Certified correlations of the spin-1 Heisenberg chain with pendant triangles

Each cell n ∈ ℤ has spins aₙ, bₙ and cₙ of length 1 (ħ = 1), and

H = Σₙ [aₙ·aₙ₊₁ + 1.5 (aₙ·bₙ + aₙ·cₙ) + 0.5 bₙ·cₙ].

Bound the mean of O = (aₙ·bₙ)², averaged over n, in every ground state, and then other correlations.

Bounds are rounded outwards (lower ones down, upper ones up). Widths come from the printed bounds.

The spectrum of O runs from 1 to 4. A matrix-product state of bond dimension χ = 48 has energy at most U = −4.615 per cell. A ground state of H is a trial state for H + tΣₙO, so if that operator's energy is at least L(t), then t⟨O⟩ ≥ L(t) − U.

For t = 0.5, that operator is the sum of the translates of

K = a₁·a₂ + 1.5 a₁·b₁ + 1.5 a₁·c₁ + 0.5 b₁·c₁ + 0.5 (a₁·b₁)².

The lowest sectors of K begin at −2.5 for total spin 0, −3.740 for 1 and −3.7714 for 2. So ⟨O⟩ ≥ (−3.772 + 4.615)/0.5 ≥ 1.686.

For t = −1, take

K = a₁·a₂ + 1.5 a₁·b₁ + 1.5 a₁·c₁ + 0.5 b₁·c₁ − (a₁·b₁)².

The lowest sectors of K begin at −7 for total spin 0, −7.342 for 1 and −7.920 for 2. So ⟨O⟩ ≤ (−7.920 + 4.615)/(−1) ≤ 3.305.

Averaged over translations, any state's density matrix on the consecutive sites a₁, b₁, c₁, a₂, b₂, c₂, a₃ (written a₁…a₃) has equal marginals on its first and last four spins. Minimizing the energy over all such matrices, at round values of t picked with hindsight from the optimization below, gives:

t | L(t) | ⟨O⟩
−1 | −7.741 | ≤ 3.126
−0.5 | −6.122 | ≤ 3.014
−0.2 | −5.2527 | ≤ 3.189
0.2 | −4.2347 | ≥ 1.901
0.5 | −3.583 | ≥ 2.064
1 | −2.986 | ≥ 1.629

With t optimized for each side, and shown rounded, the interval closes as follows. Each row rests on separate certificates, which are not printed. Widths are fractions of the operator's spectral range.

best cluster tried of each length, by L(0) | L(0) | best t (lower, upper) | ⟨O⟩ | width | time
a₁…a₂ | −4.874 | 0.537, −0.732 | 1.701 to 3.281 | 53% | 0.05 s
a₁…b₂ | −4.874 | 0.5286, −0.758 | 1.706 to 3.209 | 50% | 0.09 s
a₁…c₂ | −4.874 | 0.506, −0.757 | 1.715 to 3.209 | 50% | 0.2 s
a₁…a₃ | −4.723 | 0.4338, −0.4735 | 2.073 to 3.012 | 31% | 1 s

Without any U, a₁…a₃ allows 1 to 4; with U = −3.49999 (χ = 1), 1 to 3.917; with U = −4.388 (χ = 2), 1.627 to 3.349; with U = −4.579 (χ = 4), 1.994 to 3.083.

The same method bounds other means. The last two columns, from the density matrix that gives L(0) and from the trial state, are uncertified.

operator | spectral range | proved on a₁…a₃ | width | at L(0) | trial state
aₙ·aₙ₊₁ | 3 | −1.175 to −0.649 | 18% | −0.946 | −0.837
aₙ·bₙ | 3 | −1.639 to −1.153 | 16% | −1.425 | −1.426
bₙ·cₙ | 3 | 0.680 to 1 | 11% | 1.000 | 1.000
(aₙ·bₙ)² | 3 | 2.073 to 3.012 | 31% | 2.545 | 2.546
(bₙ·cₙ)² | 3 | 1 to 1.146 | 4.9% | 1.000 | 1.000
cₙ·aₙ₊₁ | 3 | 0.648 to 0.998 | 12% | 0.923 | 0.812
(cₙ·aₙ₊₁)² | 3 | 1 to 1.109 | 3.6% | 1.003 | 1.019
bₙ·aₙ₊₁ | 3 | 0.648 to 0.998 | 12% | 0.923 | 0.812
cₙ·bₙ₊₁ | 3 | −1.511 to −0.470 | 35% | −1.151 | −0.980

These averages over n have consequences. The spins aₙ and bₙ are entangled for at least some n, as −1.153 < −1, the limit for separable states. The term 0.5 bₙ·cₙ has a positive mean energy, at least 0.340.